Raising a lower bound with T1 and T2 operators, a few at a time: H₆⁻ as a straight chain with spacings 1.25 and 1.90 Å in turn

H₆⁻, as a straight chain with spacings 1.25 and 1.90 Å in turn. We keep all 7 electrons, in 6 delocalized ROHF/cc-pVDZ orbitals of the doublet, named by their main parts. Filled in the mean field: 1 = s(H1) + s(H2) + s(H3) + s(H4) + s(H5) + s(H6), 2 = s(H1) + s(H2) − s(H5) − s(H6), 3 = s(H1) − s(H3) − s(H4) + s(H6). Half filled: 4 = s(H1) − s(H2) − s(H3) + s(H4) + s(H5) − s(H6). Empty: 5 = s(H1) − s(H2) − s(H5) + s(H6), 6 = s(H1) − s(H2) + s(H3) − s(H4) + s(H5) − s(H6).

Let a_p and b_p remove an up and a down electron from orbital p, and E_pq = a_p†a_q + b_p†b_q. Then H = Σ h_pq E_pq + ½ Σ (pq|rs) (E_pq E_rs − δ_qr E_ps) is defined by these rounded integrals, with h_pq = h_qp and (pq|rs) = (qp|rs) = (rs|pq). Any others are set to zero. That can drop small repulsion integrals, apart from their mean field, which we add to h. With that and the rounding, this H is only a model of the active space. Energies are in millihartree.
h11 = −1601, h22 = −1513, h33 = −1605, h44 = −1357, h55 = −1232, h66 = −1247, h13 = 108, h15 = 71, h24 = 100, h26 = 69, h35 = 96, h46 = 77
(11|11) = 264, (11|22) = 260, (11|33) = 265, (11|44) = 249, (11|55) = 273, (11|66) = 283, (22|22) = 295, (22|33) = 214, (22|44) = 216, (22|55) = 299, (22|66) = 251, (33|33) = 335, (33|44) = 279, (33|55) = 231, (33|66) = 315, (44|44) = 270, (44|55) = 237, (44|66) = 286, (55|55) = 326, (55|66) = 281, (66|66) = 336
(12|12) = 152, (13|13) = 95, (14|14) = 49, (15|15) = 58, (16|16) = 48, (23|23) = 66, (24|24) = 34, (25|25) = 76, (26|26) = 43, (34|34) = 54, (35|35) = 37, (36|36) = 67, (45|45) = 71, (46|46) = 79, (56|56) = 143
(11|13) = −6, (11|15) = −15, (11|24) = −13, (11|26) = −16, (11|35) = −15, (11|46) = −8, (22|13) = 55, (22|15) = −11, (22|24) = 10, (22|26) = −11, (22|35) = 14, (22|46) = 44, (33|13) = −81, (33|15) = 8, (33|24) = −22, (33|35) = −39, (33|46) = −74, (44|13) = −48, (44|15) = −12, (44|24) = −27, (44|26) = −10, (44|35) = −26, (44|46) = −45, (55|13) = 43, (55|15) = −26, (55|24) = −3, (55|26) = −23, (55|35) = 3, (55|46) = 42, (66|13) = −48, (66|15) = −20, (66|24) = −29, (66|26) = −21, (66|35) = −37, (66|46) = −46
(12|14) = −11, (12|16) = −6, (12|23) = 95, (12|25) = −3, (12|34) = 50, (12|36) = −11, (12|45) = 97, (12|56) = 140, (13|24) = 31, (13|26) = 2, (13|35) = 42, (13|46) = 81, (14|16) = 4, (14|23) = 10, (14|25) = 43, (14|34) = −23, (14|36) = 51, (14|45) = −4, (14|56) = −23, (15|24) = 36, (15|26) = 49, (15|35) = 30, (15|46) = −7, (16|25) = 45, (16|34) = 33, (16|36) = −10, (16|45) = −9, (16|56) = −8, (23|25) = 14, (23|34) = 26, (23|36) = 10, (23|45) = 62, (23|56) = 83, (24|26) = 31, (24|35) = 31, (24|46) = 23, (25|34) = 14, (25|36) = 36, (25|56) = −15, (26|35) = 28, (26|46) = −4, (34|36) = −36, (34|45) = 27, (34|56) = 51, (35|46) = 34, (36|45) = 4, (36|56) = −24, (45|56) = 94

E₀ is the lowest energy of this finite-basis H for 7 electrons with total spin 1/2. ⟨H⟩ is linear in the moments γ_pq = ⟨E_pq⟩ and Γ(pq|rs) = ⟨E_pq E_rs⟩ − δ_qr γ_ps, the spin-free one- and two-electron reduced density matrices (RDMs). As H is real, we can take the state to be real, with γ_pq = γ_qp and Γ(pq|rs) = Γ(rs|pq) = Γ(qp|sr). Minimizing ⟨H⟩ over all values of the moments that meet a chosen set of necessary conditions is a semidefinite program, and gives a lower bound (the variational 2-RDM method, or bootstrap).

Our operators are the excitations E_pq, the triplet excitations M_pq = √6 b_p†a_q, the singlet pairs S_pq = b_q a_p + b_p a_q, the triplet pairs T_pq = √6 a_q a_p, the hole pairs S† and T†, and c_p = √2 a_p and c†. The square roots only clear fractions. Averaging a state over all directions of its spin leaves γ and Γ unchanged, so we always do so, for trial states too. Then γ and Γ determine the averages of our operators' products, through ⟨a_p†a_q⟩ = γ_pq/2, ⟨a_p†b_r†b_s a_q⟩ = [2Γ(pq|rs) + Γ(ps|rq)]/6 and ⟨a_p†a_r†a_s a_q⟩ = [Γ(pq|rs) − Γ(ps|rq)]/6, and the same with a and b exchanged.

The N-representability conditions that we impose are:
- Sum rules, two for the number of electrons and one for the total spin: Σ γ_pp = 7, Σ_r Γ(pq|rr) = 6γ_pq and Σ Γ(pq|qp) = −12.
- The square O†O has ⟨O†O⟩ ≥ 0 for every real combination O of the operators in a chosen basis, so that their moment matrix ⟨A†B⟩ is positive semidefinite. It has a block for each type of operator, and the constant 1 counts as type E. Complete blocks give the P (S, T), Q (S†, T†) and G (E, M) conditions.

For a cubic operator O, the three-body terms cancel in the anticommutator {O†, O} = O†O + OO†, which we take as its square. So ⟨{O†, O}⟩ ≥ 0 is one more condition on the same moments (Erdahl). Cubic operators in the basis get blocks of their own, with entries ⟨{A†, B}⟩. The blocks Ec and Ma hold the products E_pq c_r (spin 1/2) and M_pq a_r (spin 3/2), and if complete they give the T2 condition. Sc and Ta hold S_pq c_r (spin 1/2) and T_pq a_r (spin 3/2), and give T1. Not all are independent, as S_pq c_r + S_qr c_p + S_rp c_q = 0.

This H is small enough to diagonalize, so we do that first. To make a trial state, we take the main kets of the exact lowest state, and optimize and round their amplitudes. This trial state, which we don't normalize, gives an upper bound. In its kets, pq creates the singlet pair a_p†b_q† + a_q†b_p†, pp creates a_p†b_p†, and a lone p creates a_p†.
ψ = 500|11 22 33 4⟩ − 46|11 33 55 4⟩ − 34|22 33 55 4⟩ − 33|11 22 66 4⟩ + 26|12 33 56 4⟩ − 25|11 23 44 5⟩ − 25|12 33 44 5⟩ − 24|22 33 66 4⟩ − 23|13 22 44 6⟩ + 22|11 33 44 6⟩ − 22|11 33 66 4⟩ + 22|13 22 55 4⟩ − 21|11 22 44 6⟩ − 21|11 22 55 4⟩ + 19|11 33 46 2⟩ + 18|11 22 45 3⟩ − 17|11 22 35 6⟩ + 17|11 23 56 4⟩ + 16|11 33 44 2⟩ − 9|11 25 44 3⟩ + 9|22 33 45 1⟩ + 9|22 36 44 1⟩ + 6|11 55 66 4⟩ + 6|33 55 66 4⟩ + 5|11 26 33 4⟩ + 5|13 44 55 6⟩ + 5|22 33 44 6⟩ − 5|33 44 55 6⟩ − 4|11 22 34 5⟩ + 4|12 44 66 5⟩ − 4|13 22 66 4⟩ − 4|22 33 56 1⟩ + 4|22 55 66 4⟩ + 4|25 33 44 1⟩ − 3|11 46 55 2⟩ + 3|22 44 55 6⟩ + 3|23 44 66 5⟩ − 2|11 25 36 4⟩ + 2|11 35 44 6⟩ − 2|11 45 66 3⟩ + 2|12 34 55 6⟩ + 2|12 44 66 3⟩ + 2|13 22 55 6⟩ − 2|13 55 66 4⟩ + 2|22 35 44 6⟩ + |11 25 46 3⟩ + |13 44 55 2⟩ + |15 33 46 2⟩ − |33 45 66 1⟩
Its energy is U ≈ −6278.661, and its correlation energy, counted from its first ket, is 59. The orbitals hold 1.96, 1.95, 1.96, 1.02, 0.07 and 0.05 electrons, each rounded separately. By the gap we mean U minus the lower bound, and by a gain or loss a rise or fall of the lower bound. We also use E₀ to judge our progress and decide when to stop.

We start with every linear and quadratic operator in the basis. The bound is then −6295.29.

At each step we look for single operators or small groups that would rule out the current minimizer, and shortlist them, mainly by cheap estimates that use ψ. We try each candidate by solving again, and keep the one that raises the bound most per operator. Those that we show or work through are picked afterwards: the winner, and a sample that favours large gains and violations. Choices are made before rounding, and ties or very near ties are broken arbitrarily. Gains, losses and computed bounds follow from the rounded gaps, so a very small gain or loss shows as zero. Moments, matrix entries, weights and other diagnostics are each rounded from unrounded values, so they can disagree in the last digits, or show as zero when small. Numbers are computed in floating point unless they are called proved. Proved bounds are rounded outwards, and the windows between them come from the printed numbers, as do percentages. By the minimizer we mean the optimal moments, taken near their analytic centre if they aren't unique.

The dual solution is a certificate: it writes ⟨H⟩ as the bound plus nonnegative terms, such as weighted squares. A term's slack is its value in ψ, so the slacks add up to the gap and show where the bound, or ψ, falls short. In a tight certificate, an operator's square can therefore have a large weight only if the operator nearly annihilates ψ. A certificate's split into squares isn't unique, so squares that we quote in different places can come from different splits.

Step 1. The gap is 16.63. We try 24 candidates, and show 4.
Slack in each block or other part of the certificate, leaving out any that rounds to zero: E 7.9, M 2.5, S 2.4, S† 3.5, T† 0.3.
Terms with most slack, taking at most one from each block: the square of E56 + 0.77 E45 + 0.57 E12 + 0.55 E65 + … with weight 110 has 3.9; the square of S13† − 0.65 S33† + 0.27 S46† − 0.24 S11† + … with weight 87 has 1.4; the square of S56 + 0.63 S45 + 0.15 S12 + 0.15 S34 + … with weight 57 has 1.0.
The off-diagonal moments that lower the minimizer's energy most, relative to ψ, are Γ(33|46) = 0.11 (0.02 in ψ; coefficient −148 in ⟨H⟩, counting every term with this moment), Γ(14|36) = −0.13 (−0.08 in ψ; coefficient 102 in ⟨H⟩) and Γ(35|46) = −0.13 (−0.06 in ψ; coefficient 68 in ⟨H⟩).
Gains from some candidates: S15c3, S26c3 and S34c6 → 0.58; T12a5, T13a6 and T23a5 → 0.54; T12a6, T13a5 and T23a6 → 0.28; T13a6 and T23a5 → 0.53.
A larger group can help where its members can't. So when progress is slow, we may also add many of a block's operators at once, and repeatedly drop those that the certificate needs least. Of the groups along the way that are small enough for one step (never over 14) and keep over 15% of the gain that the pruning starts with, we take the one that gains most per operator. Blocks that are hardly violated or lack fewer than four operators are left out. A dash means that the operators added gain too little to be worth pruning, or that pruning left no such group. In blocks Ec, Ma and Sc the pruning starts from only 64 of the missing operators.
block | lowest eigenvalue if complete | missing operators | gain from all | group left by pruning | its gain | per operator
Ec | −0.092 | 216 | 12.71 | E11c4, E12c1, E14c1, E22c4, E24c2, E33c4, E34c3, E56c1, E56c3 | 0.19 | 0.021
Ma | −0.086 | 90 | 6.05 | M31a6, M33a6, M43a5, M44a6, M51a6, M53a4, M53a6, M54a5, M55a6, M63a5, M64a6 | 1.74 | 0.16
Sc | −0.10 | 90 | 11.12 | S15c3, S16c4, S24c5, S26c3, S34c2, S44c1, S44c3, S45c2, S55c1, S55c3, S56c2, S66c1, S66c3 | 2.29 | 0.18
Ta | −0.042 | 20 | 1.42 | T13a6, T23a5 | 0.53 | 0.27
We keep T13a6 and T23a5.

Step 2. The gap is 16.10. We try 32 candidates, and show 5.
Gains from some candidates: M44a6, M51a6, M53a4, M53a6 and M63a5 → 0.63; M51a6, M53a6 and M63a5 → 0.32; S15c3, S16c2, S26c3, S34c6 and S44c5 → 0.89; S15c3 and S26c3 → 0.15; T13a5 and T23a6 → 0.07.
We again add many operators at once and prune them. In blocks Ec, Ma and Sc the pruning starts from only 64 of the missing operators.
block | lowest eigenvalue if complete | missing operators | gain from all | group left by pruning | its gain | per operator
Ec | −0.082 | 216 | 12.18 | E11c4, E12c1, E14c1, E15c6, E22c4, E24c2, E32c3, E34c3, E46c6, E53c6, E55c4, E56c1, E56c3, E64c6 | 0.29 | 0.021
Ma | −0.080 | 90 | 5.52 | M44a6, M51a6, M53a6, M54a5, M63a5 | 0.57 | 0.11
Sc | −0.089 | 90 | 10.59 | S16c3, S23c5, S24c6, S25c3, S33c6, S34c1, S34c5, S44c2, S45c1, S46c2, S55c2, S56c1, S56c3, S66c2 | 4.02 | 0.29
Ta | −0.043 | 18 | 0.89 | T12a6, T13a5, T14a5, T23a6 | 0.40 | 0.10
We keep S16c3, S23c5, S24c6, S25c3, S33c6, S34c1, S34c5, S44c2, S45c1, S46c2, S55c2, S56c1, S56c3 and S66c2.

Step 3. The gap is 12.08. We try 30 candidates, and show 4.
Terms with most slack: the square of E36 − 0.92 E56 − 0.75 E34 − 0.75 E45 + … with weight 48 has 2.2; the square of S45c1 + 0.89 S56c3 + 0.75 S56c1 + 0.68 S46c2 + … with weight 31 has 1.6; the square of M56 + 0.65 M36 + 0.52 M45 + 0.5 M12 + … with weight 8.1 has 0.6.
Off the diagonal, the energy is lowered most by Γ(14|36) = −0.12 (−0.08 in ψ; coefficient 102 in ⟨H⟩), Γ(35|46) = −0.13 (−0.06 in ψ; coefficient 68 in ⟨H⟩) and Γ(33|46) = 0.046 (0.022 in ψ; coefficient −148 in ⟨H⟩).
Gains from some candidates: S11c6 and S15c2 → 0.71; S13c6 → 0.07; S15c2 → 0.41; T12a6, T13a5 and T23a6 → 0.31.
We again add many operators at once and prune them. In blocks Ec, Ma and Sc the pruning starts from only 64 of the missing operators.
block | lowest eigenvalue if complete | missing operators | gain from all | group left by pruning | its gain | per operator
Ec | −0.075 | 216 | 8.65 | – | – | –
Ma | −0.056 | 90 | 3.98 | M15a6, M24a6, M44a6, M53a6, M54a5, M61a5, M62a6, M63a5 | 0.81 | 0.10
Sc | −0.074 | 76 | 6.57 | S11c5, S15c3, S16c2, S26c3, S34c6, S44c1, S44c3, S45c2, S45c3, S46c3, S56c4, S66c1, S66c3 | 1.62 | 0.12
Ta | −0.037 | 18 | 0.62 | – | – | –
We keep S15c2.

If a square averages to −v at the minimizer, forcing it up to zero should raise the bound by about kv²/2, where k is its stiffness. A new operator often gains more than that, since it allows other squares too. One extra solve gives the stiffness of every square: 1/k = gᵀ(∇²Φ)⁻¹g, where g is the gradient of that average with respect to the independent moments, and Φ = −μ Σ log det is the interior-point solver's barrier, summed over the blocks and scalar inequalities, at the central path's point with μ = gap/200.

Step 4. The gap is 11.67. We try 30 candidates, and show 6.
The minimizer has Γ(22|66) = 0.046 (0.064 in ψ) and Γ(22|33) = 3.804 (3.827 in ψ). For A = T23a6, B = T12a6 and C = T13a5,
⟨{A†, A}⟩ = 6 − 3γ22 − 3γ33 − 3γ66 + Γ(22|33) + Γ(22|66) − Γ(23|32) − Γ(26|62) + Γ(33|66) − Γ(36|63) = 0.012
⟨{A†, B}⟩ = 3γ13 + Γ(12|23) − Γ(13|22) − Γ(13|66) + Γ(16|63) = −0.023, ⟨{B†, B}⟩ = 6 − 3γ11 − 3γ22 − 3γ66 + Γ(11|22) + Γ(11|66) − Γ(12|21) − Γ(16|61) + Γ(22|66) − Γ(26|62) = 0.02
⟨{A†, C}⟩ = Γ(12|56) − Γ(16|52) = −0.050, ⟨{B†, C}⟩ = Γ(23|65) − Γ(25|63) = −0.03, ⟨{C†, C}⟩ = 6 − 3γ11 − 3γ33 − 3γ55 + Γ(11|33) + Γ(11|55) − Γ(13|31) − Γ(15|51) + Γ(33|55) − Γ(35|53) = 0.10
So O = A + 0.8B + 0.5C has ⟨{O†, O}⟩ = −0.061, against 0.033 in ψ.
Adding T12a6, T13a5 and T23a6 would give the enlarged matrix the lowest eigenvalue −0.034, whose eigenvector's square has stiffness 540, which suggests a gain of 0.31. They gain 0.39, though none of them helps alone.
Other candidates:
add | lowest eigenvector of the enlarged matrix | eigenvalue −v | eigenvector's square in ψ | k | kv²/2 | gain
M51a6, M53a6, M63a5 | 0.8 M53a6 − 0.5 M51a6 + 0.3 M63a5 | −0.027 | 0.029 | 400 | 0.15 | 0.17
S11c6 | 0.6 S33c6 − 0.4 S11c6 + 0.4 S15c2 − 0.3 S25c3 + … | −0.023 | 0.024 | 560 | 0.15 | 0.30
S22c4 | 0.5 S45c1 + 0.5 S46c2 + 0.3 S56c3 − 0.05 S22c4 + … | −0.0064 | 0.014 | 5100 | 0.10 | 0.46
S22c6 | 0.5 S15c2 + 0.4 S33c6 − 0.4 S22c6 + 0.4 S16c3 + … | −0.013 | 0.029 | 830 | 0.07 | 0.28
S33c4 | 0.5 S56c3 + 0.4 S55c2 + 0.4 S56c1 − 0.02 S33c4 + … | −0.0013 | 0.0075 | 45000 | 0.04 | 0.13
We keep S22c4.

Step 5. The gap is 11.21. We try 48 candidates, and show 10.
(a) The minimizer has Γ(55|66) = 0.06 (0.02 in ψ). For A = M53a6, B = M51a6 and C = M63a5,
⟨{A†, A}⟩ = 3γ55 − 2Γ(33|55) + Γ(33|66) − Γ(35|53) − Γ(36|63) − 2Γ(55|66) − Γ(56|65) = 0.036
⟨{A†, B}⟩ = −2Γ(13|55) + Γ(13|66) − Γ(15|53) − Γ(16|63) = 0.064, ⟨{B†, B}⟩ = 3γ55 − 2Γ(11|55) + Γ(11|66) − Γ(15|51) − Γ(16|61) − 2Γ(55|66) − Γ(56|65) = 0.07
⟨{A†, C}⟩ = −3Γ(56|56) = −0.055, ⟨{B†, C}⟩ = 0, ⟨{C†, C}⟩ = 3γ66 + Γ(33|55) − 2Γ(33|66) − Γ(35|53) − Γ(36|63) − 2Γ(55|66) − Γ(56|65) = 0.11
So O = A − 0.7B + 0.4C has ⟨{O†, O}⟩ = −0.046, against 0.049 in ψ.
Adding M51a6, M53a6 and M63a5 would give eigenvalue −0.028 and stiffness 410, so we expect 0.16. They gain 0.19, though none of them helps alone.
(b) The minimizer has Γ(33|66) = 0.041 (0.060 in ψ) and γ55 = 0.085 (0.067 in ψ). For A = S25c3, B = S33c6, C = S11c6 and D = S15c2,
⟨{A†, A}⟩ = 4 − 2γ22 − 2γ33 − 2γ55 + Γ(22|33) + 2Γ(22|55) + 2Γ(25|52) + Γ(33|55) = 0.038
⟨{A†, B}⟩ = −2Γ(23|56) − 2Γ(26|53) = 0.030, ⟨{B†, B}⟩ = 8 − 8γ33 − 4γ66 + 4Γ(33|33) + 4Γ(33|66) = 0.068
⟨{A†, C}⟩ = 0, ⟨{B†, C}⟩ = 4Γ(13|13) = 0.053, ⟨{C†, C}⟩ = 8 − 8γ11 − 4γ66 + 4Γ(11|11) + 4Γ(11|66) = 0.084
⟨{A†, D}⟩ = γ13 + Γ(12|23) − Γ(13|55) − Γ(15|53) = 0.023, ⟨{B†, D}⟩ = 0, ⟨{C†, D}⟩ = 2Γ(15|62) = 0.034, ⟨{D†, D}⟩ = 4 − 2γ11 − 2γ22 − 2γ55 + Γ(11|22) + 2Γ(11|55) + 2Γ(15|51) + Γ(22|55) = 0.053
So O = A − B + 0.8C − 0.8D has ⟨{O†, O}⟩ = −0.031, against 0.077 in ψ.
Adding S11c6 would give eigenvalue −0.021 and stiffness 550, so we expect 0.12. It gains 0.23.
Gains from other candidates: S13c4 → 0.09; S13c6 → 0.07; S14c5 → 0.21; S15c4 → 0.21; S26c1 and S26c3 → 0.05; S55c4 → 0.05; T12a6, T13a5 and T23a6 → 0.52; T14a5 → 0.04.
We keep S11c6. Since S11c6 takes an electron from the nearly empty orbital 6, and its adjoint puts an electron into the nearly full orbital 1, both nearly annihilate ψ, and its square averages to only 0.14 there. The new certificate has S11c6 in the square of S33c6 − 0.86 S45c1 + 0.84 S15c2 − 0.45 S11c6 + …, with weight 7.5, and its cross terms with S11c6 supply −12 of the coefficient −14 of Γ(15|64) in ⟨H⟩.

Step 6. The gap is 10.98. We try 48 candidates, and show 9.
Slack by part: E 4.1, M 1.6, S 0.6, S† 2.2, T† 0.4, Sc 2.1.
The minimizer has Γ(22|33) = 3.805 (3.827 in ψ) and Γ(33|66) = 0.039 (0.060 in ψ). For A = T23a6, B = T13a5 and C = T24a5,
⟨{A†, A}⟩ = 6 − 3γ22 − 3γ33 − 3γ66 + Γ(22|33) + Γ(22|66) − Γ(23|32) − Γ(26|62) + Γ(33|66) − Γ(36|63) = 0.010
⟨{A†, B}⟩ = Γ(12|56) − Γ(16|52) = −0.051, ⟨{B†, B}⟩ = 6 − 3γ11 − 3γ33 − 3γ55 + Γ(11|33) + Γ(11|55) − Γ(13|31) − Γ(15|51) + Γ(33|55) − Γ(35|53) = 0.10
⟨{A†, C}⟩ = Γ(34|65) − Γ(35|64) = −0.025, ⟨{B†, C}⟩ = Γ(12|34) − Γ(14|32) = 0.00, ⟨{C†, C}⟩ = 6 − 3γ22 − 3γ44 − 3γ55 + Γ(22|44) + Γ(22|55) − Γ(24|42) − Γ(25|52) + Γ(44|55) − Γ(45|54) = 0.13
So O = A + 0.4B + 0.2C has ⟨{O†, O}⟩ = −0.020, against 0.021 in ψ.
Adding T13a5, T23a6 and T24a5 would give eigenvalue −0.016 and stiffness 500, so we expect 0.06. They gain 0.07, though none of them helps alone.
Other candidates:
add | eigenvector | −v | in ψ | k | kv²/2 | gain
M51a6, M53a6, M63a5 | 0.8 M53a6 − 0.5 M51a6 + 0.3 M63a5 | −0.024 | 0.030 | 420 | 0.12 | 0.14
S11c4 | 0.6 S45c1 + 0.5 S46c2 − 0.5 S55c2 − 0.03 S11c4 + … | −0.0024 | 0.020 | 580 | <0.01 | 0.01
S12c5 | 0.4 S12c5 − 0.4 S33c6 − 0.4 S45c1 + 0.4 S11c6 + … | −0.0062 | 0.021 | 1100 | 0.02 | 0.05
S16c2, S23c6 | 0.7 S16c2 + 0.7 S23c6 | −0.012 | 0.030 | 830 | 0.06 | 0.07
S22c6 | 0.5 S22c6 − 0.4 S25c3 − 0.4 S11c6 − 0.3 S24c6 + … | −0.018 | 0.035 | 360 | 0.06 | 0.17
S33c4 | 0.5 S56c3 + 0.4 S56c1 + 0.4 S45c1 − 0.025 S33c4 + … | −0.0020 | 0.0073 | 51000 | 0.10 | 0.22
S36c1 | 0.5 S36c1 − 0.4 S33c6 + 0.4 S11c6 − 0.4 S45c1 + … | −0.013 | 0.013 | 780 | 0.07 | 0.13
T12a6, T13a5, T23a6 | 0.7 T23a6 + 0.6 T12a6 + 0.4 T13a5 | −0.037 | 0.015 | 610 | 0.42 | 0.54
We keep S33c4.

Step 7. The gap is 10.76. We try 48 candidates, and show 10.
The minimizer has Γ(33|66) = 0.040 (0.060 in ψ) and Γ(22|33) = 3.804 (3.827 in ψ). For A = S33c6, B = S23c5, C = S36c1 and D = S11c6,
⟨{A†, A}⟩ = 8 − 8γ33 − 4γ66 + 4Γ(33|33) + 4Γ(33|66) = 0.0730
⟨{A†, B}⟩ = 2Γ(23|56) = −0.0473, ⟨{B†, B}⟩ = 4 − 2γ22 − 2γ33 − 2γ55 + 2Γ(22|33) + Γ(22|55) + 2Γ(23|32) + Γ(33|55) = 0.0621
⟨{A†, C}⟩ = 2γ13 − 2Γ(13|33) + 2Γ(16|63) = 0.0145, ⟨{B†, C}⟩ = Γ(15|62) = 0.0150, ⟨{C†, C}⟩ = 4 − 2γ11 − 2γ33 − 2γ66 + Γ(11|33) + Γ(11|66) + 2Γ(33|66) + 2Γ(36|63) = 0.0564
⟨{A†, D}⟩ = 4Γ(13|13) = 0.0319, ⟨{B†, D}⟩ = 0, ⟨{C†, D}⟩ = 2γ13 − 2Γ(11|13) − 2Γ(13|66) − 2Γ(16|63) = −0.0336, ⟨{D†, D}⟩ = 8 − 8γ11 − 4γ66 + 4Γ(11|11) + 4Γ(11|66) = 0.100
So O = A + 0.9B − 0.8C − 0.6D has ⟨{O†, O}⟩ = −0.0051, against 0.059 in ψ.
Adding S36c1 would give eigenvalue −0.014 and stiffness 750, so we expect 0.07. It gains 0.14.
Other candidates:
add | eigenvector | −v | in ψ | k | kv²/2 | gain
M51a6, M53a6, M63a5 | 0.8 M53a6 − 0.5 M51a6 + 0.3 M63a5 | −0.025 | 0.030 | 410 | 0.13 | 0.15
S11c2 | 0.6 S55c2 − 0.4 S45c1 − 0.4 S46c2 + 0.04 S11c2 + … | −0.0062 | 0.021 | 510 | 0.01 | 0.04
S12c3 | 0.9 S56c3 + 0.2 S45c1 + 0.2 S16c3 + 0.1 S12c3 + … | −0.012 | 0.023 | 890 | 0.06 | 0.17
S14c5 | 0.5 S24c6 + 0.5 S14c5 − 0.3 S56c3 − 0.3 S16c3 + … | −0.0070 | 0.014 | 1900 | 0.05 | 0.20
S22c6 | 0.5 S22c6 − 0.4 S11c6 − 0.4 S25c3 − 0.4 S24c6 + … | −0.020 | 0.039 | 330 | 0.07 | 0.18
S36c5 | 0.6 S56c3 + 0.5 S55c2 + 0.4 S56c1 + 0.4 S36c5 + … | −0.0033 | 0.010 | 3800 | 0.02 | 0.09
S44c6 | 0.4 S56c3 + 0.4 S56c1 + 0.4 S55c2 − 0.2 S44c6 + … | −0.0019 | 0.010 | 4300 | 0.01 | 0.03
S55c4 | 0.5 S55c2 − 0.5 S45c1 − 0.4 S46c2 − 0.05 S55c4 + … | −0.0072 | 0.018 | 640 | 0.02 | 0.06
T12a6, T13a5, T23a6 | 0.7 T23a6 + 0.6 T12a6 + 0.4 T13a5 | −0.037 | 0.015 | 600 | 0.41 | 0.51
We keep S14c5. Since S14c5 takes an electron from the nearly empty orbital 5, and its adjoint puts an electron into the nearly full orbital 1, both nearly annihilate ψ, and its square averages to only 0.060 there. The new certificate has S14c5 in the square of S56c3 + 0.86 S55c2 + 0.84 S56c1 + 0.72 S45c1 − 0.34 S14c5 + …, with weight 33, and its cross terms with S14c5 supply 16 of the coefficient 49 of Γ(14|41) in ⟨H⟩.

Step 8. The gap is 10.56. We try 48 candidates, and show 10.
The minimizer has Γ(66|66) = 0.038 (0.017 in ψ) and Γ(55|66) = 0.06 (0.02 in ψ). For A = M62a6, B = M61a5 and C = M63a5,
⟨{A†, A}⟩ = 3γ66 − Γ(22|66) − 2Γ(26|62) − 3Γ(66|66) = 0.038
⟨{A†, B}⟩ = Γ(12|56) − Γ(16|52) = −0.052, ⟨{B†, B}⟩ = 3γ66 + Γ(11|55) − 2Γ(11|66) − Γ(15|51) − Γ(16|61) − 2Γ(55|66) − Γ(56|65) = 0.131
⟨{A†, C}⟩ = Γ(23|65) − Γ(25|63) = −0.035, ⟨{B†, C}⟩ = Γ(13|55) − 2Γ(13|66) − Γ(15|53) − Γ(16|63) = −0.068, ⟨{C†, C}⟩ = 3γ66 + Γ(33|55) − 2Γ(33|66) − Γ(35|53) − Γ(36|63) − 2Γ(55|66) − Γ(56|65) = 0.124
So O = A + 0.6B + 0.6C has ⟨{O†, O}⟩ = −0.024, against 0.056 in ψ.
Adding M61a5, M62a6 and M63a5 would give eigenvalue −0.014 and stiffness 650, so we expect 0.06. They gain 0.07, though none of them helps alone.
Other candidates:
add | eigenvector | −v | in ψ | k | kv²/2 | gain
S12c3 | 0.9 S56c3 + 0.2 S45c1 + 0.2 S33c6 + 0.1 S12c3 + … | −0.018 | 0.027 | 800 | 0.13 | 0.26
S12c3, S35c6 | 0.7 S56c3 − 0.5 S35c6 + 0.2 S33c6 + 0.2 S45c1 + … | −0.028 | 0.042 | 270 | 0.11 | 0.30
S13c4 | 0.5 S56c3 + 0.4 S16c3 + 0.4 S55c2 + 0.05 S13c4 + … | −0.0028 | 0.017 | 4800 | 0.02 | 0.08
S22c6 | 0.5 S22c6 − 0.5 S24c6 − 0.4 S11c6 − 0.3 S25c3 + … | −0.022 | 0.037 | 290 | 0.07 | 0.17
S33c2 | 0.6 S56c1 + 0.5 S55c2 − 0.4 S45c1 + 0.04 S33c2 + … | −0.0058 | 0.017 | 560 | 0.01 | 0.05
S45c3 | 0.5 S45c3 + 0.5 S25c3 + 0.5 S45c1 + 0.3 S16c3 + … | −0.0063 | 0.017 | 1000 | 0.02 | 0.05
S55c4 | 0.5 S55c2 − 0.4 S45c1 + 0.4 S56c1 − 0.05 S55c4 + … | −0.0065 | 0.018 | 510 | 0.01 | 0.04
T12a6, T13a5, T23a6 | 0.7 T23a6 + 0.6 T12a6 + 0.4 T13a5 | −0.036 | 0.017 | 530 | 0.34 | 0.41
T13a5, T23a6 | 0.9 T23a6 + 0.4 T13a5 | −0.010 | 0.018 | 450 | 0.02 | 0.03
We keep S12c3. To see why S56c3 and S12c3 go together, note that S56c3|12 33 56 4⟩ = −2 S12c3|11 22 33 4⟩. These kets have amplitudes 26 and 500 in ψ, so they cancel in S56c3 + 0.1 S12c3. Its square averages to 0.038 in ψ, against 0.081 for S56c3 alone.

Step 9. The gap is 10.30. We try 48 candidates, and show 9.
(a) The minimizer has Γ(66|66) = 0.037 (0.017 in ψ) and Γ(55|66) = 0.06 (0.02 in ψ). For A = M65a6, B = M64a5 and C = M63a4,
⟨{A†, A}⟩ = 3γ66 − Γ(55|66) − 2Γ(56|65) − 3Γ(66|66) = −0.013
⟨{A†, B}⟩ = Γ(45|56) − Γ(46|55) + 3Γ(46|66) = −0.03, ⟨{B†, B}⟩ = 3γ66 + Γ(44|55) − 2Γ(44|66) − Γ(45|54) − Γ(46|64) − 2Γ(55|66) − Γ(56|65) = 0.11
⟨{A†, C}⟩ = Γ(35|46) − Γ(36|45) = −0.21, ⟨{B†, C}⟩ = Γ(34|45) − Γ(35|44) + 2Γ(35|66) + Γ(36|65) = −0.07, ⟨{C†, C}⟩ = 3γ66 + Γ(33|44) − 2Γ(33|66) − Γ(34|43) − Γ(36|63) − 2Γ(44|66) − Γ(46|64) = 2.95
So O = A + 0.2B + 0.1C has ⟨{O†, O}⟩ = −0.036, against 0.055 in ψ.
Adding M63a4, M64a5 and M65a6 would give eigenvalue −0.034 and stiffness 250, so we expect 0.14. They gain 0.14, and separately they gain 0.00, 0.00 and 0.03.
(b) The minimizer has γ55 = 0.088 (0.067 in ψ). For A = S55c2, B = S56c3, C = S56c1 and D = S11c2,
⟨{A†, A}⟩ = 8 − 4γ22 − 8γ55 + 4Γ(22|55) + 4Γ(55|55) = 0.0875
⟨{A†, B}⟩ = 2Γ(23|56) = −0.0448, ⟨{B†, B}⟩ = 4 − 2γ33 − 2γ55 − 2γ66 + Γ(33|55) + Γ(33|66) + 2Γ(55|66) + 2Γ(56|65) = 0.074
⟨{A†, C}⟩ = 2Γ(12|65) = −0.0685, ⟨{B†, C}⟩ = −2γ13 + Γ(13|55) + Γ(13|66) = 0.0065, ⟨{C†, C}⟩ = 4 − 2γ11 − 2γ55 − 2γ66 + Γ(11|55) + Γ(11|66) + 2Γ(55|66) + 2Γ(56|65) = 0.090
⟨{A†, D}⟩ = 4Γ(15|15) = −0.629, ⟨{B†, D}⟩ = 0, ⟨{C†, D}⟩ = −2Γ(15|26) − 2Γ(16|25) = 0.436, ⟨{D†, D}⟩ = 8 − 8γ11 − 4γ22 + 4Γ(11|11) + 4Γ(11|22) = 7.55
So O = A + 0.5B + 0.4C + 0.06D has ⟨{O†, O}⟩ = −0.0040, against 0.031 in ψ.
Adding S11c2 would give eigenvalue −0.012 and stiffness 600, so we expect 0.04. It gains 0.20.
Gains from other candidates: S13c2 → 0.05; S13c6 → 0.16; S14c3, S44c6 and S45c3 → 0.42; S35c6 → 0.04; S36c1 → 0.16; S44c6 → 0.04; T12a6, T13a5 and T23a6 → 0.34.
We keep S11c2.

Step 10. The gap is 10.10. We try 48 candidates, and show 7.
add | eigenvector | −v | in ψ | k | kv²/2 | gain
M43a6, M63a4, M64a5, M65a6 | 0.9 M65a6 + 0.2 M43a6 + 0.2 M64a5 + 0.07 M63a4 | −0.040 | 0.042 | 270 | 0.22 | 0.19
S14c3, S35c4, S35c6, S44c6 | 0.7 S44c6 + 0.4 S35c6 − 0.4 S56c3 − 0.2 S35c4 + … | −0.037 | 0.034 | 200 | 0.14 | 0.66
S14c3, S44c6 | 0.7 S44c6 − 0.6 S56c3 − 0.2 S55c2 − 0.2 S14c5 + … | −0.022 | 0.024 | 310 | 0.08 | 0.32
S15c3, S26c1, S26c3 | 0.8 S26c3 − 0.5 S26c1 + 0.3 S15c3 | −0.029 | 0.016 | 790 | 0.33 | 0.45
S16c2, S26c1, S36c2 | 0.7 S16c2 − 0.6 S36c2 − 0.4 S26c1 | −0.032 | 0.040 | 390 | 0.20 | 0.19
S22c6 | 0.5 S22c6 − 0.5 S11c6 − 0.4 S24c6 − 0.3 S25c3 + … | −0.023 | 0.036 | 280 | 0.07 | 0.14
T12a6, T13a5, T23a6 | 0.7 T23a6 + 0.6 T12a6 + 0.4 T13a5 | −0.037 | 0.018 | 500 | 0.34 | 0.36
We keep S14c3, S35c4, S35c6 and S44c6.

In tables, O combines the new operators, and perhaps some already in the basis, so that its square has a negative average at the minimizer.

Steps 11 to 13, showing only what we keep:
step | gap | add | O | ⟨{O†, O}⟩ | in ψ | gain
11 | 9.44 | S13c6 | S13c6 + 0.9 S23c5 + 0.9 S33c6 − 0.7 S11c6 − 0.6 S25c3 + 0.5 S15c2 | −0.033 | 0.033 | 0.21
12 | 9.23 | S55c4 | (no short one found with round coefficients and a sizeable violation) | – | – | 0.17
13 | 9.06 | S15c6 | (no short one found with round coefficients and a sizeable violation) | – | – | 0.13

Step 14. The gap is 8.93. We try 40 candidates, and show 6.
Terms with most slack: the square of E35 + 0.74 E46 + 0.44 E55 − 1.41 + … with weight 50 has 1.2; the square of S56c3 + 0.91 S45c1 − 0.8 S34c5 + 0.77 S55c2 + … with weight 35 has 1.1; the square of M12 + 0.99 M56 + 0.83 M21 + 0.7 M23 + … with weight 9.2 has 0.7.
Off the diagonal, the energy is lowered most by Γ(33|46) = 0.06 (0.02 in ψ; coefficient −148 in ⟨H⟩), γ24 = −0.057 (−0.034 in ψ; coefficient 200 in ⟨H⟩) and Γ(35|46) = −0.12 (−0.06 in ψ; coefficient 68 in ⟨H⟩).
Gains from some candidates: S22c6 → 0.06; S23c1 → 0.05; S25c1 → 0.08; S33c2 → 0.12; S55c6 → 0.10; T12a6, T13a5 and T23a6 → 0.16.
We again add many operators at once and prune them. In blocks Ec and Ma the pruning starts from only 64 of the missing operators.
block | lowest eigenvalue if complete | missing operators | gain from all | group left by pruning | its gain | per operator
Ec | −0.058 | 216 | 6.21 | E13c2, E25c5, E31c2, E55c2, E56c1, E66c2 | 0.17 | 0.028
Ma | −0.047 | 90 | 2.82 | M15a6, M44a6, M51a6, M53a6, M62a6, M63a5 | 0.46 | 0.077
Sc | −0.059 | 62 | 3.42 | S22c6, S25c1, S33c2, S55c6 | 0.59 | 0.15
Ta | −0.031 | 18 | 0.55 | T12a6, T13a5, T14a6, T23a6, T24a5 | 0.43 | 0.086
We keep S22c6, S25c1, S33c2 and S55c6.

With 34 operators added, the bound is −6287.00 and the gap is 8.34. We stop here, after trying two more steps and undoing them, because they gain little per operator. The first one's best candidate, S66c4, would gain only 0.12. Adding many operators at once and pruning them gives no better small group.

To judge what completing one block would gain, we can add up kv²/2 over the negative eigenvectors that it would have at the last minimizer:
block | lowest eigenvalue | Σ kv²/2 | gain
Ec | −0.055 | 14 | 5.65
Ma | −0.046 | 4.0 | 2.42
Sc | −0.056 | 2.3 | 2.83
Ta | −0.023 | 0.32 | 0.43
Completing every cubic block would leave a gap of 2.430.

Call an orbital full if it holds over 1.5 electrons in ψ, empty if under 0.5, and otherwise half-full. This is what the bound loses when a whole class of operators is taken out of the basis, leaving aside the constant and any linear operators:
block | takes electrons from | puts them into | operators | loss
Sc | full, full, full | – | 3 | 0.91
Sc | empty, full, full | – | 9 | 3.59
Sc | full, full, half-full | – | 4 | 3.82
Sc | empty, full, half-full | – | 6 | 6.46
Sc | empty, empty, full | – | 6 | 4.93
Sc | full, half-full, half-full | – | 1 | 1.27
Sc | empty, half-full, half-full | – | 1 | 0.53
Sc | empty, empty, half-full | – | 1 | 0.16
Sc | empty, empty, empty | – | 1 | 0.26
Ta | empty, full, full | – | 2 | 0.00

The sum-of-squares certificate for the conditions that we chose, rounded to rational numbers and verified in exact arithmetic, proves E₀ ≥ −6287.00. These are some of its main squares:
weight | operator | slack
49 | S56c3 + 0.52 S55c2 + 0.51 S45c1 − 0.36 S34c5 + … | 0.8
37 | S56c1 + 0.72 S55c2 − 0.59 S34c5 + 0.53 S45c1 + … | 0.6
35 | S16c3 + 0.69 S25c3 − 0.55 S45c1 − 0.51 S46c2 + … | 0.6
11 | S24c6 + 0.87 S14c5 + 0.81 S34c5 + 0.71 S33c6 + … | 0.5
10 | S45c1 − 0.86 S35c4 + 0.6 S25c1 − 0.54 S34c5 + … | 0.4
5.7 | S25c3 − 0.75 S15c2 − 0.69 S33c6 + 0.56 S11c6 + … | 0.2

With the trial state, we have proved −6287.00 ≤ E₀ ≤ −6278.66, a window of 8.34, or 14% of ψ's correlation energy. Our earlier diagonalization gave E₀ ≈ −6279.01, so the lower bound is off by 7.99 and the upper by 0.35.